BH₃⁷⁺ as a rhombus, lowest π state: a lower bound from the local energy, built term by term

An electron moves around these fixed nuclei, with positions (x, y, z) in bohr:
  1: charge 5 at (0.04, 0, 0)
  2: charge 1 at (−2.74, 0, 0)
  3: charge 1 at (−1.35, 0.8, 0)
  4: charge 1 at (−1.35, −0.8, 0)
E is the lowest level that is odd in z. In atomic units, without the constant repulsion between the nuclei, H = −∇²/2 + V, where V is the sum over the nuclei of −(charge)/(distance from the nucleus). The lowest such state is χ = z times a positive function, as it has no nodes beyond those that its symmetry forces. Since ∇²χ = 0, ∇²(χf) = χΔf, where Δf = ∇²f + 2∇χ·∇f/χ.
A variational calculation with many Gaussians gives E ≈ −4.6538 (computed). The task is to prove a lower bound without a basis set.

Terms that are alike share a coefficient, and are written as sums:
  Σ is over all the nuclei
  Σ_A is over nucleus 1
  Σ_B is over nucleus 2
  Σ_C is over nuclei 3 and 4
  Σ_K is over the pairs (1, 3) and (1, 4), 1.6 apart
  Σ_L is over the pairs (2, 3) and (2, 4), 1.6 apart
  Σ_T is over the triple (1, 3, 4)
Inside a sum, a, b and d are the electron's distances from the first, second and third nucleus. So |∇a| = 1 and Δa = 4/a, and c = ∇a·∇b is the cosine of the angle between the directions to the two nuclei. Also r² = x² + y² + z².

The local energy of φ = χ exp(−S) is
  W = Hφ/φ = V + ΔS/2 − |∇S|²/2.
For any state ψ of this symmetry, integration by parts gives ⟨ψ|H − W|ψ⟩ = ∫|∇ψ − ψ∇φ/φ|²/2 ≥ 0, so E ≥ inf W (Barta's inequality). Here S must be finite inside the region. It may have cusps, but no kink across a surface, which would add a delta function to W. W is concave in the coefficients of S, so optimizing them is a convex problem with one constraint for each configuration, and only a few constraints are active. Adding a multiple of f to S changes W at the rate Δf/2 − ∇S·∇f. It can raise the best bound by at most its coefficient times the sum of these rates, weighted by the active constraints' Lagrange multipliers. Limits are for ε → 0⁺. Where W diverges, the constraint is that its leading coefficient is not negative, and the rates are those of that coefficient. The rates use the printed coefficients. Multipliers and optimized values are only computed. The multipliers add up to 1, apart from those where W diverges, and negligible ones are left out. “Proved” means that W ≥ the bound was verified for all configurations by interval arithmetic on boxes, with 1/r as a coordinate far away, and with each pole bounded through its coefficient. Proved bounds are rounded down, and the gaps and their percentages come from the bounds and E as printed.

Start with S = α Σ_A(a) + β Σ_B(a) + γ Σ_C(a), a product of orbitals on all the nuclei. W's poles at the nuclei must not be negative, so α ≥ 5/2, β ≥ 1/2 and γ ≥ 1/2. But far away all the ∇a are parallel, so |∇S|² tends to at least 16, and the best bound is only −8. S needs each cusp only near its own nucleus.

Each new term comes from a scan of simple ones, with additive constants sized from the variational calculation. Every candidate in turn is added, with all the coefficients roughly optimized, and one is picked by how close its bound comes to the computed E, with a penalty for a long formula. The other candidates shown are sampled afterwards, favouring those that gain, but leaving out any that beat it or nearly tie. Pairs of the candidates shown are tried too, though some may be skipped. A pair is kept only if it looks clearly better than those tried that include the term picked and have no tiny coefficient. The search also tries dropping a term that it added earlier, or changing any additive constant in it. These tries are reported only when they are adopted.

Round 1. About 300 candidates are tried for a term δf, including these:
  f = Σ_T(abd/(a + b + d)²).
  f = ln(Σ_A(exp(−5a)) + Σ_B(exp(−5a)) + 0.7 Σ_C(exp(−5a))).
  f = Σ_L(ln(a² + b²)), Δf = Σ_L(20/(a² + b²) − 4a²/(a² + b²)² − 4b²/(a² + b²)² − 8abc/(a² + b²)²).
  f = ln(5 Σ_A(exp(−1.2a)) + Σ_B(exp(−1.2a)) + Σ_C(exp(−1.2a))).
  f = z²/(0.2 + r²), Δf = 6/(0.2 + r²) − 18z²/(0.2 + r²)² + 8r²z²/(0.2 + r²)³.
  f = Σ_L(b/(2 + a)), Δf = Σ_L(4/(b(2 + a)) − 4b/(a(2 + a)²) − 2c/(2 + a)² + 2b/(2 + a)³).
With all the coefficients optimized again:
  f | best δ | bound
  Σ_T(abd/(a + b + d)²) | 2.9 | −5.02
  ln(Σ_A(exp(−5a)) + Σ_B(exp(−5a)) + 0.7 Σ_C(exp(−5a))) | −0.092 | −5.01
  Σ_L(ln(a² + b²)) | no gain (meaning under about 1% of what is left to gain)
  ln(5 Σ_A(exp(−1.2a)) + Σ_B(exp(−1.2a)) + Σ_C(exp(−1.2a))) | −0.86 | −4.72
  z²/(0.2 + r²) | no gain
  Σ_L(b/(2 + a)) | −1.1 | −7.06
Keep ln(5 Σ_A(exp(−1.2a)) + Σ_B(exp(−1.2a)) + Σ_C(exp(−1.2a))), so that S = α Σ_A(a) + β Σ_B(a) + γ Σ_C(a) + δ ln(5 Σ_A(exp(−1.2a)) + Σ_B(exp(−1.2a)) + Σ_C(exp(−1.2a))).
With δ = −0.9, γ = 0.01, β = 0.126 and α = 1.55, E ≥ −4.72 is proved, which leaves a gap of 0.066 to the computed E.
At the optimum, the active constraints are:
  (1) (−0.55, 0, 0.81), 1.0 from nucleus 1: multiplier 0.6
  (2) (0.6, 0, 0), 0.56 from nucleus 1: multiplier 0.33
  (3) (−0.1, 0.9, 0), 0.91 from nucleus 1: multiplier 0.07

Round 2. About 300 candidates are tried for a term ηf, including these:
  f = Σ_K(ab/(a + b)), Δf = Σ_K(4a/(b(a + b)) + 4b/(a(a + b)) + 2c/(a + b) − 2a(3 + c)/(a + b)² − 2b(3 + c)/(a + b)² + 4ab(1 + c)/(a + b)³).
  f = y²/(0.2 + r²)², Δf = 2/(0.2 + r²)² − 36y²/(0.2 + r²)³ + 24r²y²/(0.2 + r²)⁴.
  f = Σ_K(a/(2 + b)), Δf = Σ_K(4/(a(2 + b)) − 4a/(b(2 + b)²) − 2c/(2 + b)² + 2a/(2 + b)³).
  f = x/(2 + r²)², Δf = 24r²x/(2 + r²)⁴ − 28x/(2 + r²)³.
With all the coefficients optimized again:
  f | rates at (1), (2), (3) | weighted sum | best η | bound
  Σ_K(ab/(a + b)) | −0.33, 0.59, −0.43 | −0.033 | −0.057 | −4.716
  y²/(0.2 + r²)² | 0.74, 3.2, −2.8 | 1.3 | 0.0013 | −4.717
  Σ_K(a/(2 + b)) | −0.34, 0.40, −0.23 | −0.088 | −0.38 | −4.684
  x/(2 + r²)² | 0.14, −0.75, 0.016 | −0.16 | −0.29 | −4.690
Keep Σ_K(a/(2 + b)), so that S = α Σ_A(a) + β Σ_B(a) + γ Σ_C(a) + δ ln(5 Σ_A(exp(−1.2a)) + Σ_B(exp(−1.2a)) + Σ_C(exp(−1.2a))) + η Σ_K(a/(2 + b)).
With η = −0.38, δ = −0.74, γ = 0.02, β = 0.1 and α = 1.908, E ≥ −4.685 is proved, which leaves a gap of 0.031.
At the optimum, the active constraints are:
  (1) (−0.4, 0, 0.77), 0.89 from nucleus 1: multiplier 0.6
  (2) (0.54, 0, 0), 0.50 from nucleus 1: multiplier 0.21
  (3) (0.02, 0.74, 0), 0.74 from nucleus 1: multiplier 0.12
  (4) (−4.3, 0, 0), 1.6 from nucleus 2: multiplier 0.07

Round 3. About 300 candidates are tried for a term ζf, including these:
  f = Σ_K(a/(a + b)), Δf = Σ_K(4/(a(a + b)) − 2(3 + c)/(a + b)² − 4a/(b(a + b)²) + 4a(1 + c)/(a + b)³).
  f = Σ_L(a/(a + b)), Δf = Σ_L(4/(a(a + b)) − 2(3 + c)/(a + b)² − 4a/(b(a + b)²) + 4a(1 + c)/(a + b)³).
  f = ln(Σ_A(exp(−2.5a)) + 0.03 Σ_B(exp(−2.5a)) + Σ_C(exp(−2.5a))).
  f = ln(Σ_A(exp(−2a)) + Σ_B(exp(−2a)) + 0.7 Σ_C(exp(−2a))).
With all the coefficients optimized again:
  f | rates at (1), (2), (3), (4) | weighted sum | best ζ | bound
  Σ_K(a/(a + b)) | −0.44, 0.66, −0.20, 0.080 | −0.14 | −0.047 | −4.6783
  Σ_L(a/(a + b)) | −0.0036, 0.082, −0.067, −0.21 | −0.0077 | −0.098 | −4.6830
  ln(Σ_A(exp(−2.5a)) + 0.03 Σ_B(exp(−2.5a)) + Σ_C(exp(−2.5a))) | 0.93, −2.8, 0.14, 5.0 | 0.34 | 0.040 | −4.6711
  ln(Σ_A(exp(−2a)) + Σ_B(exp(−2a)) + 0.7 Σ_C(exp(−2a))) | 0.55, −2.1, 0.0094, 3.3 | 0.12 | 0.11 | −4.6703
Keep ln(Σ_A(exp(−2a)) + Σ_B(exp(−2a)) + 0.7 Σ_C(exp(−2a))), so that S = α Σ_A(a) + β Σ_B(a) + γ Σ_C(a) + δ ln(5 Σ_A(exp(−1.2a)) + Σ_B(exp(−1.2a)) + Σ_C(exp(−1.2a))) + η Σ_K(a/(2 + b)) + ζ ln(Σ_A(exp(−2a)) + Σ_B(exp(−2a)) + 0.7 Σ_C(exp(−2a))).
With ζ = 0.11, η = −0.447, δ = −1.09, γ = 0.02, β = 0.079 and α = 1.749, E ≥ −4.671 is proved, which leaves a gap of 0.017.
At the optimum, the active constraints are:
  (1) (−0.26, 0, 0.71), 0.77 from nucleus 1: multiplier 0.36
  (2) (0.25, 0.5, 0), 0.54 from nucleus 1: multiplier 0.33
  (3) (−0.64, 0.79, 0.95), 1.2 from nucleus 3: multiplier 0.26
  (4) (−4.8, 0, 0), 2.1 from nucleus 2: multiplier 0.05

Round 4. About 280 candidates are tried for a term κf, including these:
  f = ln(Σ(1/(3 + a²))), for which, with m for the sum, ∇m = Σ((−2a/(3 + a²)²)∇a), Δm = Σ(8a²/(3 + a²)³ − 10/(3 + a²)²) and Δf = Δm/m − |∇m|²/m².
  f = Σ_T(abd/(a + b + d)²).
  f = x/(0.5 + r²), Δf = 8r²x/(0.5 + r²)³ − 14x/(0.5 + r²)².
One more from the sample is left out, because its weighted sum of rates is unreliable.
With all the coefficients optimized again:
  f | rates at (1), (2), (3), (4) | weighted sum | best κ | bound
  ln(Σ(1/(3 + a²))) | −0.28, −0.071, 0.14, 1.1 | −0.033 | −0.092 | −4.6676
  Σ_T(abd/(a + b + d)²) | −0.039, 0.087, −0.051, −0.27 | −0.012 | −0.11 | −4.6694
  x/(0.5 + r²) | 0.90, −2.4, 0.013, −0.092 | −0.47 | −0.017 | −4.6662
Keep x/(0.5 + r²), so that S = α Σ_A(a) + β Σ_B(a) + γ Σ_C(a) + δ ln(5 Σ_A(exp(−1.2a)) + Σ_B(exp(−1.2a)) + Σ_C(exp(−1.2a))) + η Σ_K(a/(2 + b)) + ζ ln(Σ_A(exp(−2a)) + Σ_B(exp(−2a)) + 0.7 Σ_C(exp(−2a))) + κx/(0.5 + r²).
With κ = −0.017, ζ = 0.08, η = −0.35, δ = −0.92, γ = 0.04, β = 0.085 and α = 1.818, E ≥ −4.6669 is proved, which leaves a gap of 0.013.
At the optimum, the active constraints are:
  (1) (−0.11, 0, 0.62), 0.64 from nucleus 1: multiplier 0.5
  (2) (0.3, 0.7, 0), 0.75 from nucleus 1: multiplier 0.25
  (3) (−0.6, 1, 0.8), 1.1 from nucleus 3: multiplier 0.18
  (4) (−1.9, 1.8, 0), 1.1 from nucleus 3: multiplier 0.06
  (5) (−4.3, 0, 0), 1.6 from nucleus 2: multiplier 0.01

Round 5. About 280 candidates are tried for a term νf, including these:
  f = ln(30 Σ_A(exp(−2.5a)) + Σ_B(exp(−2.5a)) + Σ_C(exp(−2.5a))).
  f = Σ_K((a − b)⁴), Δf = Σ_K(16(a − b)³/a − 16(a − b)³/b + 24(1 − c)(a − b)²).
  f = ln(Σ(1/(0.3 + a²))), for which, with m for the sum, ∇m = Σ((−2a/(0.3 + a²)²)∇a), Δm = Σ(8a²/(0.3 + a²)³ − 10/(0.3 + a²)²) and Δf = Δm/m − |∇m|²/m².
  f = Σ_A(√(2 + a²)), Δf = Σ_A(5/√(2 + a²) − a²/((2 + a²)√(2 + a²))).
  f = Σ_A(1/(0.2 + a²)), Δf = Σ_A(8a²/(0.2 + a²)³ − 10/(0.2 + a²)²).
  f = Σ_C(1/(0.5 + a²)), Δf = Σ_C(8a²/(0.5 + a²)³ − 10/(0.5 + a²)²).
One more from the sample is left out, because its weighted sum of rates is unreliable.
With all the coefficients optimized again:
  f | rates at (1), (2), (3), (4), (5) | weighted sum | best ν | bound
  ln(30 Σ_A(exp(−2.5a)) + Σ_B(exp(−2.5a)) + Σ_C(exp(−2.5a))) | −1.56, −0.0455, 2.68, 3.43, 4.15 | −0.062 | −0.033 | −4.6648
  Σ_K((a − b)⁴) | 17, −10, 2.8, −12, −3.6 | 5.7 | 0.00013 | −4.6658
  ln(Σ(1/(0.3 + a²))) | −0.25, 0.67, 0.55, 1.5, 1.9 | 0.25 | 0.019 | −4.6632
  Σ_A(√(2 + a²)) | 0.53, 0.26, −0.64, −1.6, −2.3 | 0.096 | 0.023 | −4.6644
  Σ_A(1/(0.2 + a²)) | 2.4, 3.3, 1.1, 0.25, 0.066 | 2.2 | 0.0014 | −4.6638
  Σ_C(1/(0.5 + a²)) | 0.13, 0.47, 0.25, 1.4, 0.33 | 0.31 | 0.012 | −4.6636
Keep ln(Σ(1/(0.3 + a²))), so that S = α Σ_A(a) + β Σ_B(a) + γ Σ_C(a) + δ ln(5 Σ_A(exp(−1.2a)) + Σ_B(exp(−1.2a)) + Σ_C(exp(−1.2a))) + η Σ_K(a/(2 + b)) + ζ ln(Σ_A(exp(−2a)) + Σ_B(exp(−2a)) + 0.7 Σ_C(exp(−2a))) + κx/(0.5 + r²) + ν ln(Σ(1/(0.3 + a²))).
With ν = 0.02, κ = −0.019, ζ = 0.04, η = −0.3, δ = −0.83, γ = 0.0426, β = 0.093 and α = 1.8434, E ≥ −4.6635 is proved, which leaves a gap of 0.0097.

In all, S = 1.8434 Σ_A(a) + 0.093 Σ_B(a) + 0.0426 Σ_C(a) − 0.83 ln(5 Σ_A(exp(−1.2a)) + Σ_B(exp(−1.2a)) + Σ_C(exp(−1.2a))) − 0.3 Σ_K(a/(2 + b)) + 0.04 ln(Σ_A(exp(−2a)) + Σ_B(exp(−2a)) + 0.7 Σ_C(exp(−2a))) − 0.019x/(0.5 + r²) + 0.02 ln(Σ(1/(0.3 + a²)))
gives E ≥ −4.6635. The gap is 0.21% of the binding energy, −E.